The equation of state of the extended Hubbard model on a chain with four-rings, 8-rings and five sites per cell

Spin-½ electrons move on an infinite one-dimensional lattice with sites A, B, C, D and E in each cell. Each cell's bonds, with the far end's cell offset in brackets, are of four types:
  α: B–C, D–E
  β: B–E, C–D
  γ: A–C(1), E–A(1)
  δ: B–D(1)
Coordination numbers are 2 for A, and 3 for B, C, D and E.

  H = Σ_bonds [−t T_ij + V n_i n_j] + Σ_sites U d_i,

with T_ij = Σ_σ (c†_iσ c_jσ + h.c.), n_i = n_i↑ + n_i↓ and d_i = n_i↑ n_i↓. Here t = 1, V = 0.5 and U = 3. Let e(n) be the ground-state energy per site at n electrons per site. What do bounds on it prove about the chemical potential, the charge gap at n = 1 and phase separation?

Bounds are rounded outwards (lower ones down, upper ones up), and the lines' intercepts down. Percentages come from the printed numbers.

Lower bounds come from Anderson's argument. In a symmetry-averaged state equivalent terms have equal means, so one cell of H − μ Σ n_i has the same mean as any cluster operator h with the same total coefficient for each type of term. That mean is at least the lowest level of h over all particle numbers, or the sum of these if several clusters share h. The equivalent sites are B ~ D and C ~ E. The coefficients are optimized on the sites A0 B1 C1 D1 (I) and B0 C0 E0 D1 (II), and then on A0 B0 B1 C1 D1 E1 A2 D2, in 4 s a point. Sites are named by position, so B1 is site B of cell 1. Upper bounds are from matrix-product states of bond dimension up to 56. The gap between the two is given relative to the energy that the upper bound gains over uncorrelated sites, filled at random so as to minimize just the on-site terms.

At n = 1, with sites numbered from 1 as listed, the coefficients on four sites, at μ = 2.96, round to
  h on I = −1.26 T_23 − 1.26 T_34 − 2 T_13 + 3 d_1 + 0.03 d_2 + 0.03 d_4 + 5.89 d_3 + 0.47 n_2 n_3 + 0.47 n_3 n_4 + n_1 n_3 − 2.96 n_1 − 0.48 n_2 − 0.48 n_4 − 4.82 n_3.
  h on II = −0.74 T_12 − 0.74 T_13 − T_14 + 5.63 d_1 + 0.31 d_4 + 0.06 d_2 + 0.05 d_3 + 0.53 n_1 n_2 + 0.53 n_1 n_3 + 0.5 n_1 n_4 − 4.31 n_1 − 0.65 n_4 − 0.55 n_2 − 0.55 n_3.
With 0, 1, 2, … electrons the lowest levels are about 0.00, −6.48, −10.32, −10.693, −10.700, −10.708, −10.62, −7.17, −0.77 on I; 0.00, −4.81, −6.411, −6.409, −6.407, −6.403, −6.401, −4.76, 0.17 on II. The proved minima give e ≥ [−10.7082 − 6.4112 + 2.96 × 5]/5 ≥ −0.464. A separate certificate, not shown, has less rounded coefficients, and its own minima over all particle numbers give −0.462.

The table's other lower bounds, including all those on 8 sites, come from separate certificates that are not shown. Unless stated otherwise, what follows uses the better lower bound in each row. Each certificate holds at every density, as a line of slope μ below e(n).
n | lower bound, 4 sites | lower bound, 8 sites | upper bound | uncorrelated sites | gap | the better bound's line
1/5 | −0.572 | −0.541 | −0.489 | 0.028 | 10% | −0.062 − 2.398n
2/5 | −0.995 | −0.841 | −0.795 | 0.112 | 5.1% | −0.547 − 0.736n
4/5 | −0.903 | −0.764 | −0.590 | 0.448 | 17% | −1.956 + 1.489n
1 | −0.462 | −0.375 | −0.153 | 0.700 | 26% | −3.689 + 3.314n
6/5 | 0.230 | 0.386 | 0.589 | 1.608 | 20% | −4.729 + 4.262n
8/5 | 2.448 | 2.599 | 2.643 | 3.592 | 4.6% | −7.363 + 6.226n
9/5 | 4.044 | 4.076 | 4.122 | 4.668 | 8.4% | −10.843 + 8.288n
Exactly, e(0) = 0 and e(2) = 5.8.

Since e is convex, its slopes on either side of n lie between those of any chords to a lower and a higher density. The best chords give:
  n = 1/5: μ ≥ (−0.541 − 0)/0.2 ≥ −2.71 and μ ≤ (−0.795 + 0.541)/0.2 ≤ −1.27
  n = 2/5: μ ≥ (−0.841 + 0.489)/0.2 ≥ −1.76 and μ ≤ (−0.590 + 0.841)/0.4 ≤ 0.63
  n = 4/5: μ ≥ (−0.764 + 0.795)/0.4 ≥ 0.07 and μ ≤ (−0.153 + 0.764)/0.2 ≤ 3.06
  n = 1: μ ≥ (−0.375 + 0.590)/0.2 ≥ 1.07 and μ ≤ (0.589 + 0.375)/0.2 ≤ 4.82
  n = 6/5: μ ≥ (0.386 + 0.153)/0.2 ≥ 2.69 and μ ≤ (2.643 − 0.386)/0.4 ≤ 5.65
  n = 8/5: μ ≥ (2.599 − 0.589)/0.4 ≥ 5.02 and μ ≤ (4.122 − 2.599)/0.2 ≤ 7.62
  n = 9/5: μ ≥ (4.076 − 2.643)/0.2 ≥ 7.16 and μ ≤ (5.8 − 4.076)/0.2 ≤ 8.62
The charge gap at n = 1, the jump of the slope, is at most 4.82 − 1.07 = 3.75. Chords cannot show that it is positive.

If two densities coexist, e is linear between them. That rules out these pairs, and any that enclose them:
  0 and 2/5: mixed with weights 1/2 and 1/2, they have energy at least −0.421, but e(1/5) ≤ −0.489;
  1/5 and 4/5: mixed with weights 2/3 and 1/3, they have energy at least −0.616, but e(2/5) ≤ −0.795;
  2/5 and 1: mixed with weights 1/3 and 2/3, they have energy at least −0.531, but e(4/5) ≤ −0.590;
  1 and 8/5: mixed with weights 2/3 and 1/3, they have energy at least 0.616, but e(6/5) ≤ 0.589;
  6/5 and 9/5: mixed with weights 1/3 and 2/3, they have energy at least 2.846, but e(8/5) ≤ 2.643;
  8/5 and 2: mixed with weights 1/2 and 1/2, they have energy at least 4.199, but e(9/5) ≤ 4.122.

At a given μ the density minimizes e − μn. A line a + sn and a trial value Φ of e − μn then require a + (s − μ)n ≤ Φ.
  At μ = −0.5 the state with n = 2/5 reaches −0.595, so n ≥ (−0.595 + 0.062)/(−2.398 + 0.5) ≥ 0.28 and n ≤ (−0.595 + 1.956)/(1.489 + 0.5) ≤ 0.69.
  At μ = 2 the state with n = 4/5 reaches −2.190, so n ≥ (−2.190 + 0.547)/(−0.736 − 2) ≥ 0.60 and n ≤ (−2.190 + 4.729)/(4.262 − 2) ≤ 1.13.
  At μ = 4 the state with n = 6/5 reaches −4.211, so n ≥ (−4.211 + 1.956)/(1.489 − 4) ≥ 0.89 and n ≤ (−4.211 + 7.363)/(6.226 − 4) ≤ 1.42.
  At μ = 6 the state with n = 8/5 reaches −6.957, so n ≥ (−6.957 + 4.729)/(4.262 − 6) ≥ 1.28 and n ≤ (−6.957 + 10.843)/(8.288 − 6) ≤ 1.70.